A correlation in the lattice gas on the star (3.12.12) lattice with two types of bond

The infinite star (3.12.12) lattice has sites A to F in each cell (x,y). With a bare letter meaning cell 0, the bonds of type 1 are the translates of A–B, A–C, B–C, D–E, D–F and E–F; those of type 2 are the translates of A–F(0,−1), B–E(−1,0) and C–D. Each site holds n = 0 or 1 particles. The Boltzmann weight has a factor (5/3)^(nᵢnⱼ) for each bond of type 1, (1/5)^(nᵢnⱼ) for each bond of type 2 and (1/2)^nᵢ for each site. Bound ⟨nᵢnⱼ⟩ on sites E and F, averaged over the lattice's symmetries, in any periodic Gibbs state.

Bounds are rounded outwards (lower ones down, upper ones up), and the gaps between them come from the printed numbers.

Averaging over lattice symmetries keeps a state Gibbs. In a Gibbs state any finite set of free sites has Boltzmann probabilities given its boundary (the Dobrushin–Lanford–Ruelle equations), but the boundary's distribution is unknown. So any quantity's average lies between its least and greatest conditional mean, and terms that average to zero by symmetry may be added to it first. The tables give these conditional means, with one boundary state for each distinct row of means, and in each ⟨X⟩ is the wanted average.

Let site 0 = A be free, with the boundary 1 = B, 2 = C, 3 = F(0,−1). Take X = (n₀n₁ + n₀n₂)/2, Y = n₀, V = (n₁ + n₂)/2 and W = n₃. By symmetry ⟨Y⟩ = ⟨V⟩ and ⟨Y⟩ = ⟨W⟩.
boundary | odds 0:1 | X | Y | V | W | X + (7/22)(Y − V) − (1/8)(Y − W) | X + (8/11)(Y − V) − (1/7)(Y − W)
000 | 2:1 | 0 | 1/3 | 0 | 0 | 17/264 | 0.195
001 | 10:1 | 0 | 1/11 | 0 | 1 | 0.143 | 166/847
010 | 6:5 | 5/22 | 5/11 | 1/2 | 0 | 0.156 | 0.129
011 | 6:1 | 1/14 | 1/7 | 1/2 | 1 | 0.065 | −0.066
110 | 18:25 | 25/43 | 25/43 | 1 | 0 | 0.376 | 0.194
111 | 18:5 | 5/23 | 5/23 | 1 | 1 | 0.066 | −0.240
X + (7/22)(Y − V) − (1/8)(Y − W) is least at 000, so ⟨X⟩ ≥ 17/264. X + (8/11)(Y − V) − (1/7)(Y − W) is greatest at 001, so ⟨X⟩ ≤ 166/847.

Let sites 0 = F(0,−1) and 1 = A be free, with the boundary 2 = D(0,−1), 3 = E(0,−1), 4 = B, 5 = C. Take X = (n₀n₂ + n₀n₃ + n₁n₄ + n₁n₅)/4, Y = (n₀ + n₁)/2, V = (n₂ + n₃ + n₄ + n₅)/4 and W = (n₂n₃ + n₄n₅)/2. By symmetry ⟨Y⟩ = ⟨V⟩ and ⟨X⟩ = ⟨W⟩.
boundary | odds 00:01:10:11 | X | Y | V | W | X + (17/38)(Y − V) + (2/23)(X − W) | X + (11/25)(Y − V) + (1/5)(X − W)
0000 | 20:10:10:1 | 0 | 11/41 | 0 | 0 | 0.120 | 0.118
0001 | 12:10:6:1 | 11/116 | 9/29 | 1/4 | 0 | 0.130 | 0.140
0011 | 36:50:18:5 | 55/218 | 39/109 | 1/2 | 1/2 | 0.167 | 0.140
0101 | 36:30:30:5 | 35/202 | 35/101 | 1/2 | 0 | 0.120 | 709/5050
0111 | 108:150:90:25 | 0.312 | 145/373 | 3/4 | 1/2 | 0.134 | 0.115
1111 | 324:450:450:125 | 0.42624 | 0.42624 | 1 | 1 | 0.11967 | 0.059
X + (17/38)(Y − V) + (2/23)(X − W) is least at 1111, so ⟨X⟩ ≥ 0.1196. X + (11/25)(Y − V) + (1/5)(X − W) is greatest at 0101, so ⟨X⟩ ≤ 709/5050.

Using every such identity gives a linear program for the boundary states' probabilities. Each row below adds one set of free sites, which replaces any that it contains. Gaps are relative to |⟨nᵢnⱼ⟩|, which is 0.131 at the last row's midpoint.
region added | unknowns | ⟨nᵢnⱼ⟩ ≥ | ⟨nᵢnⱼ⟩ ≤ | gap | time
each single site | 6 | 0.085 | 0.175 | 69% | <0.01 s
A, B | 6 | 0.116 | 0.160 | 34% | <0.01 s
F(0,−1), A | 13 | 0.119 | 0.141 | 17% | 0.02 s
A, B, C | 11 | 0.121 | 0.141 | 15% | 0.01 s
E(−1,0), A, B | 20 | 0.1289 | 0.1350 | 4.7% | 0.03 s
A, B, C, D | 10 | 0.1294 | 0.1350 | 4.3% | 0.01 s
D(−1,0), E(−1,0), A, B, C | 16 | 0.1301 | 0.1323 | 1.7% | 0.02 s
D(−1,0), E(−1,0), F(−1,0), A, B, C | 7 | 0.1301 | 0.1322 | 1.6% | <0.01 s
D(0,−1), E(0,−1), F(0,−1), A(1,−1), B(1,−1), C(1,−1), A | 32 | 0.13099 | 0.13133 | 0.26% | 0.09 s
E(0,−1), F(0,−1), A(1,−1), B(1,−1), C(1,−1), A, B, C | 52 | 0.13113 | 0.13128 | 0.11% | 0.2 s

In row 10, the range is [0.0933, 0.1552] from one region and its own symmetries alone, [0.1309, 0.1315] with identities between single sites and [0.1311, 0.1313] with those between pairs. The largest shifts, in total variation, that each neighbour alone can cause in a site's distribution sum to as much as 2×60/473 + 360/989 ≈ 0.618, so Dobrushin's criterion proves the Gibbs state unique. With the weight (5/3)^(nᵢnⱼ) changed to w^(nᵢnⱼ), row 10 gives [0.0887, 0.0888] at w = 6/5, [0.1005, 0.1006] at w = 4/3, [0.2091, 0.2106] at w = 5/2 and [0.3310, 0.3361] at w = 4.